Classical Heisenberg spins on the cation lattice of the Th₃P₄ structure type, with J₁, J₂, J₃ and J₄

The infinite cation lattice of the Th₃P₄ structure type has sites (1,0,−2), (−2,1,0), (2,3,0), (0,−2,1), (3,0,2), (0,2,3), repeated with periods (4,4,4), (4,−4,4) and (−4,4,4), with metric R² = x² + y² + z². Each site has a classical unit vector S in three dimensions, and H = Σ J Sᵢ·Sⱼ, counting each pair once, with couplings labelled by symmetry class.

class | R² | example | pairs per site
1 | 14 | (−2,1,0) to (0,−2,1) | 4
2 | 20 | (−2,1,0) to (2,3,0) | 2
3 | 30 | (−2,1,0) to (3,0,2) | 4
4 | 46 | (6,1,0) to (0,−2,1) | 4

Bound the ground-state energy per site, E₀, for (J₁, J₂, J₃, J₄) = (−2, 2, 2, 1), (3, 3, −1, 1), (−4, −1, 1, 2) and (−12, 2, 8, 7).

Decimal bounds are rounded outwards (lower ones down, upper ones up). The field that saturates the spins is rounded up, and gaps come from the printed bounds.

The Luttinger–Tisza method relaxes |S| = 1 on every site to ⟨|S|²⟩ = 1 on average. The energy is then a quadratic form in Fourier modes, so E₀ ≥ min λ(k), where λ is the lowest eigenvalue of Λ = ½ Σ J e^(ik·r), summed over the separations r from one sublattice to another. Here k·r = ux + vy + wz, and the sublattices are those of (0,2,3), (2,3,0), (3,0,2), (0,−2,1), (1,0,−2) and (−2,1,0). The entries of Λ are too long to list.

Symmetric points of the zone, with some exact eigenvalues, are:
k₁ = (0°, 0°, 0°): 2J₂ − 2J₁ − 2J₃ − 2J₄ (×2), −2J₂ (×3), 4J₁ + 2J₂ + 4J₃ + 4J₄
k₂ = (45°, 0°, 0°): 0 (×6)
k₃ = (22.5°, 22.5°, 0°)
k₄ = (22.5°, 22.5°, 22.5°): J₁ − J₃ − J₄ (×4), 2J₃ + 2J₄ − 2J₁ (×2)

For (−2, 2, 2, 1), in terms of each class's mean C = ⟨Sᵢ·Sⱼ⟩, the energy per site is E = −8C₁ + 4C₂ + 8C₃ + 4C₄ ≥ −24. A squared sum of the spins a, b, c, … of a cluster is never negative, and averaging it over the cluster's symmetry images constrains these means. Brackets give the classes of its pairs. Elaborate squares can do better than simple ones, but are listed only where they match the best bound from λ.
On the 5-site cluster a (1,0,−2), b (4,−2,−1), c (2,3,0), d (0,−2,1), e (3,0,2) [ab, ac, ad, be, ce, de in class 1; ae, bd in 2; bc, cd in 3], L₁ = ⟨|b + c + d − a − e|²⟩ = 5 − 12C₁ + 4C₂ + 4C₃ ≥ 0.
On the tetrahedron a (1,0,−2), b (−2,1,0), c (0,6,1), d (3,0,2) [ab in 1; ad in 2; bc, bd in 3; ac, cd in 4], ⟨|a + b + c + d|²⟩ = 4 + 2C₁ + 2C₂ + 4C₃ + 4C₄, so L₂ = 2 + C₁ + C₂ + 2C₃ + 2C₄ ≥ 0.
On (−2,1,0), (0,6,1), (3,0,2) [ab, ac in 3; bc in 4], L₃ = ⟨|a + b + c|²⟩ = 3 + 4C₃ + 2C₄ ≥ 0.
On a (6,1,0), b (0,−2,1), c (3,0,2), d (0,2,3), e (6,−1,4) [ac, bc, cd, ce in 1; ae, bd in 2; ab, ad, be, de in 4], L₄ = ⟨|a + b − c + d + e|²⟩ = 5 − 8C₁ + 4C₂ + 8C₄ ≥ 0. So E + 139/17 = (12/17)L₁ + (16/17)L₂ + (14/17)L₃ + (1/17)L₄ ≥ 0.
In floating point, λ = −4, 0, −4, −5 at the symmetric points. The least found is −5.4845, at k = (16.8°, 0°, 0°). A grid of N steps along each reciprocal period misses at most B(2π/N)²/8, where B sums bounds on Λ's second derivatives in those phases. With B = 327/16, the grids N = 8, 64, 8192 (refined only where needed, in interval arithmetic) have the least λ = −5.4016, −5.4844, −5.48448, and so prove E₀ ≥ −7.0, −5.510, −5.4845, in 9 s. The eigenvector there would need |S|² = (0.30, 0.30, 2.40, 0.30, 2.40, 0.30) on the sublattices.
Coplanar spins at azimuth k·r + φ on the site at r (one φ for each sublattice), with k = (24.4°, 20.6°, −20.6°), φ = (0°, 180°, 45°, 90°, −135°, −90°), all at polar angle 90° (as whenever none is given), have C = (0.173378, −0.087116, −0.317876, −0.219239) and E ≤ −5.1554. So −5.4845 ≤ E₀ ≤ −5.1554. Relative to the size of the upper bound, the gaps were 366% (bonds), 59% (squares) and 6.4% (Luttinger–Tisza). The lower bound used only ⟨|S|²⟩ = 1, so it holds for every mode. The uniform mode has eigenvalue 8, so at magnetization M, E ≥ −5.4845 + 13.4845M², and a field h ≥ 26.97, which adds −hM, saturates the spins.

For (3, 3, −1, 1), E = 12C₁ + 6C₂ − 4C₃ + 4C₄ ≥ −26.
On the tetrahedron a (1,0,−2), b (−1,4,−2), c (−2,1,0), d (2,3,0) [ac, ad, bc, bd in 1; ab, cd in 2], ⟨|a + b + c + d|²⟩ = 4 + 8C₁ + 4C₂, so L₅ = 1 + 2C₁ + C₂ ≥ 0.
On (1,0,−2), (2,−5,0), (3,0,2) [ac in 2; ab, bc in 3], L₆ = ⟨|a − b + c|²⟩ = 3 + 2C₂ − 4C₃ ≥ 0.
On the sites of L₄, ⟨|a + b + 2c + d + e|²⟩ = 8 + 16C₁ + 4C₂ + 8C₄, so L₇ = 2 + 4C₁ + C₂ + 2C₄ ≥ 0. So E + 9 = 2L₅ + L₆ + 2L₇ ≥ 0.
Here λ = −6, 0, −6.8704, −6 at the symmetric points. The least found is −7.6976, at k = (14.2°, 14.2°, 0°). With B = 327/16, the grids N = 8, 64, 8192 have the least λ = −7.5980, −7.6972, −7.6976, and so prove E₀ ≥ −9.2, −7.722, −7.6977, in 10 s. The eigenvector there would need |S|² = (0.392, 1.304, 1.304, 0.392, 1.304, 1.304) on the sublattices.
Coplanar spins with k = (15.3°, 15.3°, 0°), φ = (0°, −107.6°, 107.6°, 0°, −107.6°, 107.6°) have C = (−0.35412, −0.13612, 0.41476, −0.07605) and E ≤ −7.0294. Noncoplanar spins with k = (0°, 14.5°, −14.5°), φ = (0°, 0°, −105.1°, 149.8°, −105.1°, 149.8°) and polar angles (90°, 90°, 138.6°, 90°, 41.4°, 90°) have C = (−0.24489, −0.45759, 0.32491, −0.08828) and E ≤ −7.3369. So −7.6977 ≤ E₀ ≤ −7.3369. The gaps were 254% (bonds), 23% (squares) and 4.9% (Luttinger–Tisza).

For (−4, −1, 1, 2), E = −16C₁ − 2C₂ + 4C₃ + 8C₄ ≥ −30.
On the tetrahedron a (4,−2,−1), b (−2,1,0), c (2,3,0), d (0,−2,1) [bd in 1; ad, bc in 2; ac, cd in 3; ab in 4], ⟨|c + d − a − b|²⟩ = 4 − 2C₁ − 4C₂ + 2C₄, so L₈ = 2 − C₁ − 2C₂ + C₄ ≥ 0.
On a (1,0,−2), b (6,1,0), c (2,3,0), d (3,0,2), e (0,2,3) [ac, bd, cd, ce, de in 1; ad, bc in 2; ab, ae in 3; be in 4], L₉ = ⟨|a + b − c − d + e|²⟩ = 5 − 6C₁ − 4C₂ + 4C₃ + 2C₄ ≥ 0.
On the sites of L₄, ⟨|a + b − 2c + d + e|²⟩ = 8 − 16C₁ + 4C₂ + 8C₄, so L₁₀ = 2 − 4C₁ + C₂ + 2C₄ ≥ 0. So E + 54/5 = (1/5)L₄ + (2/5)L₈ + L₉ + 2L₁₀ ≥ 0.
Here λ = −6, 0, −9.1532, −7 at the symmetric points. The least found is −9.5717, at k = (18.8°, 18.8°, 0°). With B = 429/16, the grids N = 8, 64, 8192 have the least λ = −9.5175, −9.5710, −9.571697, and so prove E₀ ≥ −11.6, −9.604, −9.5717, in 40 s. The eigenvector there would need |S|² = (1.32, 0.84, 0.84, 1.32, 0.84, 0.84) on the sublattices.
Coplanar spins with k = (15.3°, 15.3°, 15.3°), φ = (0°, 0°, 0°, 0°, 0°, 0°) have C = (0.57777, 0.41467, 0.19381, −0.02108) and E ≤ −9.4670. So −9.5717 ≤ E₀ ≤ −9.4670. The gaps were 217% (bonds), 14% (squares) and 1.1% (Luttinger–Tisza).

For (−12, 2, 8, 7), E = −48C₁ + 4C₂ + 32C₃ + 28C₄ ≥ −112.
On the tetrahedron a (1,0,−2), b (6,1,0), c (2,3,0), d (0,2,3) [ac, cd in 1; bc in 2; ab, ad in 3; bd in 4], ⟨|a + b − c + d|²⟩ = 4 − 4C₁ − 2C₂ + 4C₃ + 2C₄, so L₁₁ = 2 − 2C₁ − C₂ + 2C₃ + C₄ ≥ 0. So E + 241/6 = (4/3)L₁ + (7/3)L₃ + (11/6)L₄ + (26/3)L₁₁ ≥ 0.
Here λ = −4, 0, −25.9300, −27 at the symmetric points. The least found is −29.9274, at k = (27.4°, 17.6°, 17.6°). With B = 1641/16, the grids N = 8, 64, 8192 have the least λ = −28.8827, −29.9076, −29.92737, and so prove E₀ ≥ −36.8, −30.04, −29.9274, in 6 s.
Coplanar spins with k = (27.4°, 17.6°, 17.6°), φ = (0°, 90°, −45°, 90°, −45°, 0°) have C = (0.262820, 0.193365, −0.180916, −0.439146) and E ≤ −29.9273. So −29.9274 ≤ E₀ ≤ −29.9273. The gaps were 274% (bonds), 34% (squares) and 0.00033% (Luttinger–Tisza, all from the grid and rounding).